Thermal correlation of the spin-½ transverse-field Ising ferromagnet on the sawtooth chain at T = 3

The infinite sawtooth chain has sites A and B in each cell (x). With a bare letter meaning cell 0, the bonds of type 1 are the translates of A–B and A–B(−1); those of type 2 are the translates of A–A(1). Each site has Pauli matrices X, Y, Z, and H is the sum of −XᵢXⱼ over bonds of type 1, −(1/4) XᵢXⱼ over bonds of type 2 and −2 Zᵢ over sites. Bound ⟨X₁X₂⟩, where spin 1 is on A and spin 2 is on B, in any equilibrium state at temperature T = 3 that has all of H's symmetries.

Bounds are rounded outwards (lower ones down, upper ones up), unless marked "about". Gaps come from the printed numbers.

In equilibrium no local operator a can lower the free energy, which gives the energy–entropy balance ⟨a†[H,a]⟩/T ≥ ⟨a†a⟩ ln(⟨a†a⟩/⟨aa†⟩). The right side is convex, and so at least its tangent (1 + t)⟨a†a⟩ − c⟨aa†⟩ whenever c ≥ eᵗ.

Number the nearby sites 3 = B(−1), 4 = A(1), 5 = A(−1). Then [H, X₁] = −4iY₁ and [H, Z₁] = 2iY₁X₂ + 2iY₁X₃ + (1/2)iY₁X₄ + (1/2)iY₁X₅, and so on. Symmetry, with complex conjugation, reduces the averages needed below to m₁ = ⟨X₁X₂⟩, m₂ = ⟨Z₁Z₂⟩, m₃ = ⟨Z₂⟩, m₄ = ⟨Y₁Y₂⟩, m₅ = ⟨Z₁⟩, m₆ = ⟨X₁Z₂X₄⟩, m₇ = ⟨X₁X₄⟩, m₈ = ⟨X₁X₂Z₄⟩, m₉ = ⟨Z₁X₂X₃⟩, m₁₀ = ⟨Z₁X₂X₅⟩, m₁₁ = ⟨X₂X₃⟩, m₁₂ = ⟨X₂X₅⟩, m₁₃ = ⟨X₁X₂Z₃⟩ and m₁₄ = ⟨X₁Z₂X₅⟩. Each inequality is scaled to whole numbers.

For a lower bound:
a = Z₂ has ⟨a†a⟩ = 1, ⟨aa†⟩ = 1 and ⟨a†[H,a]⟩ = 4m₁, and with t = 0, c = 1 gives m₁ ≥ 0.
So m₁ ≥ 0.

For an upper bound:
a = Z₂ + X₁X₂ + Z₁ has ⟨a†a⟩ = 3 + 2m₂, ⟨aa†⟩ = 3 + 2m₂ and ⟨a†[H,a]⟩ = 2m₃ + 4m₄ + 2m₅ − 2m₆ + m₇ − (1/2)m₈ − 2m₉ − (1/2)m₁₀, and with t = 0, c = 1 gives 4m₃ + 8m₄ + 4m₅ − 4m₆ + 2m₇ − m₈ − 4m₉ − m₁₀ ≥ 0.
a = Z₂ + iX₁Y₂ − iY₁X₂ − Z₁ has ⟨a†a⟩ = 4 + 4m₁ − 4m₂ + 4m₄, ⟨aa†⟩ = 4 − 4m₁ − 4m₂ − 4m₄ and ⟨a†[H,a]⟩ = 8 + 17m₁ − 8m₂ + 8m₄ + 6m₇ + 4m₁₁ + m₁₂, and with t = 3/2, c = 9/2 gives 32 − 67m₁ − 32m₂ − 76m₄ + 6m₇ + 4m₁₁ + m₁₂ ≥ 0.
a = X₂ − iY₂ − Z₁X₂ + iZ₁Y₂ has ⟨a†a⟩ = 4 − 4m₂ + 4m₃ − 4m₅, ⟨aa†⟩ = 4 + 4m₂ − 4m₃ − 4m₅ and ⟨a†[H,a]⟩ = 16 + 12m₁ − 16m₂ + 16m₃ + 4m₄ − 16m₅ + m₆ + 2m₇ − 4m₈ + 4m₁₃ + m₁₄, and with t = 2, c = 15/2 gives 70 + 12m₁ + 110m₂ − 110m₃ + 4m₄ − 70m₅ + m₆ + 2m₇ − 4m₈ + 4m₁₃ + m₁₄ ≥ 0.
Stationarity, ⟨[H, Y₁X₂]⟩ = 0, gives −8m₁ + 8m₄ + 4m₅ + m₈ + 4m₉ + m₁₀ = 0.
Stationarity, ⟨[H, X₁Y₂]⟩ = 0, gives −2m₁ + m₃ + 2m₄ + m₆ = 0.
Added with weights 34, 15, 4, 34, 290, these make 760 − 1809m₁ − 40m₂ − 14m₃ − 8m₅ + 158m₆ + 166m₇ − 16m₈ + 60m₁₁ + 15m₁₂ + 16m₁₃ + 4m₁₄ ≥ 0. As no m exceeds 1 in size, m₁ ≤ 419/603, about 0.695.

Imposing this for every a on k connected sites, at 12 equally spaced t up to ±2.2, with stationarity and positive density matrices on k + 1 sites, is a semidefinite program. Gaps are relative to a 14-site cluster's uncertified 0.27.
k | shapes of k sites | unknown averages | m₁ ≥ | m₁ ≤ | gap | time
1 | 2 | 8 | −0.003 | 0.948 | 352% | 0.6 s
2 | 2 | 39 | 0.156 | 0.430 | 101% | 0.3 s
3 | 4 | 183 | 0.226 | 0.335 | 40% | 7 s

At k = 3, the range is [−0.693, 0.732] without the balance inequalities, [0.224, 0.523] with only the negative t, [0.168, 0.344] with only the positive t, and [0.219, 0.340] with four t up to ±1.8. Leaving out stationarity gives [0.188, 0.385]. At other temperatures, with the t spaced to suit, it is [0.079, 0.088] at T = 12, [0.145, 0.180] at T = 6, [0.261, 0.446] at T = 3/2 and [0.261, 0.420] at T = 3/4.